Rydberg blockade on a 13-site patch of the triangular lattice, at detuning Δ = 2

13 atoms sit on a triangular grid of spacing 1 (dots are empty):
 .   1   2
   3   4   5
 6   7   8
   9  10  11
 .  12  13
A radius of 1.3 blockades 26 pairs. No such pair may be doubly excited. In units of half the Rabi frequency, H = −Σ σˣᵢ − Δk on the allowed configurations, where k counts excited atoms and Δ = 2. Bound the lowest energy E₀.

Bounds, including those on Hψ/ψ, ⟨k⟩ and the cliques' levels, are rounded outwards (lower ones down, upper ones up). Widths come from the printed bounds.

Keeping the blockade only inside the cliques {1,3}, {2,4,5}, {6,7,9}, {8,11}, {10,12,13} enlarges the space, which can only lower the energy. Each clique is then a superatom whose drive grows as √size, with lowest level −(2 + √(4 + 4×3))/2 = −3 and −(2 + √(4 + 4×2))/2 > −2.733, so E₀ ≥ −3×3 − 2×2.733 = −14.466.

Off-diagonal elements are ≤ 0, so E₀ ≥ min Hψ/ψ for any ψ > 0 (Barta). The N(k) configurations with k excitations leave at most F(k) atoms free to be excited. Take ψ = 1.11ᵏ. Then Hψ/ψ (last column) is lowest for an excited set that leaves the most free:
k | N | such a set | its free atoms | F | −k/1.11 − 2k − 1.11F ≥
0 | 1 | {} | {1…13} | 13 | −14.43
1 | 13 | {1} | {5…13} | 9 | −12.9
2 | 52 | {1,5} | {6,7,9…13} | 7 | −13.58
3 | 74 | {1,5,6} | {10,11,12,13} | 4 | −13.15
4 | 33 | {1,5,11,12} | {6,7} | 2 | −13.83
5 | 3 | {1,5,6,11,12} | {} | 0 | −14.51
So this ψ gives E₀ ≥ −14.51. From above, ψ = 2.1ᵏ weights the rows by N×4.41ᵏ ≈ 1, 57.3, 1011, 6347, 12,482, 5004. The unrounded weights give ⟨k⟩ ≥ 3.857, so E₀ ≤ −(2 + 2/2.1)⟨k⟩ ≤ −11.38.

Now let ψ be any function of k. Barta gives E₀ ≥ −13.76 if every ratio r(k) = ψ(k+1)/ψ(k) has F(k)r(k) ≤ 13.76 − 2k − k/r(k−1). Rounding each down:
  r(0) = 13.76/13 → 1.058
  r(1) = (13.76 − 2 − 1/1.058)/9 → 1.201
  r(2) = (13.76 − 4 − 2/1.201)/7 → 1.156
  r(3) = (13.76 − 6 − 3/1.156)/4 → 1.291
  r(4) = (13.76 − 8 − 4/1.291)/2 → 1.33
and finally 13.76 − 10 − 5/1.33 ≈ 0.00060 ≥ 0. This is a tridiagonal eigenproblem with squared off-diagonals (k+1)F(k) = 13, 18, 21, 16, 10. Rayleigh's upper bound replaces F(k) by its mean (k+1)N(k+1)/N(k), giving 13, 2²×52/13 ≈ 16.0, 3²×74/52 ≈ 12.8, 4²×33/74 ≈ 7.14, 5²×3/33 ≈ 2.27.

Or each excited atom brings its own factor:
atoms | neighbours | factor | true occupation ≈
1, 12 | 1: {2,3,4} | 1.33 | 0.82
2, 13 | 2: {1,4,5} | 1.24 | 0.01
5, 11 | 5: {2,4,8} | 1.33 | 0.83
6 | 6: {3,7,9} | 0.96 | 0.40
3, 9 | 3: {1,4,6,7} | 1.24 | 0.01
8 | 8: {4,5,7,10,11} | 1.24 | 0.004
4, 10 | 4: {1,2,3,5,7,8} | 0.29 | 0.002
7 | 7: {3,4,6,8,9,10} | 0.96 | 0.37
Of the 176 configurations, none is worse than the first of these three:
  {1,5,7,11,12} excited, none free: −10 − 4/1.33 − 1/0.96 ≥ −14.050
  {1,5,6,11,12} excited, none free: −10 − 4/1.33 − 1/0.96 ≥ −14.050
  {2,3,8,9,13} excited, none free: −10 − 5/1.24 ≥ −14.033
So E₀ ≥ −14.050, against −14.51 with one factor.

Barta's and Rayleigh's bounds, each optimized separately, with parameters counted after symmetry and widths relative to the 2.4469 that driving provably gains below −10:
  ψ(k), from the two tridiagonal eigenvalues (5 parameters): [−13.7588, −11.5807], 89%
  a factor per excited atom (8 parameters): [−14.0346, −12.4413], 65%
  × a function of k (12 parameters): [−12.9974, −12.4429], 23%
  × a factor per free atom (20 parameters): [−12.5636, −12.4463], 4.8%
  × pair factors at distance 2 in the blockade graph (32 parameters, 0.1 s): [−12.4959, −12.4465], 2.0%
  eigenvector (all 176 configurations): [−12.4470, −12.4469]

Eigenvectors also give E₀ ≥ −11.4404 at Δ = 1.75 and −13.4925 at 2.25. By concavity in Δ, the ground state's ⟨k⟩ lies between 4(12.4469 − 11.4404) = 4.026 and 4(13.4925 − 12.4469) = 4.1824. So a measurement finds one of the 3 maximum independent sets with probability ≥ ⟨k⟩ − 4 ≥ 0.026 (numerically 0.38).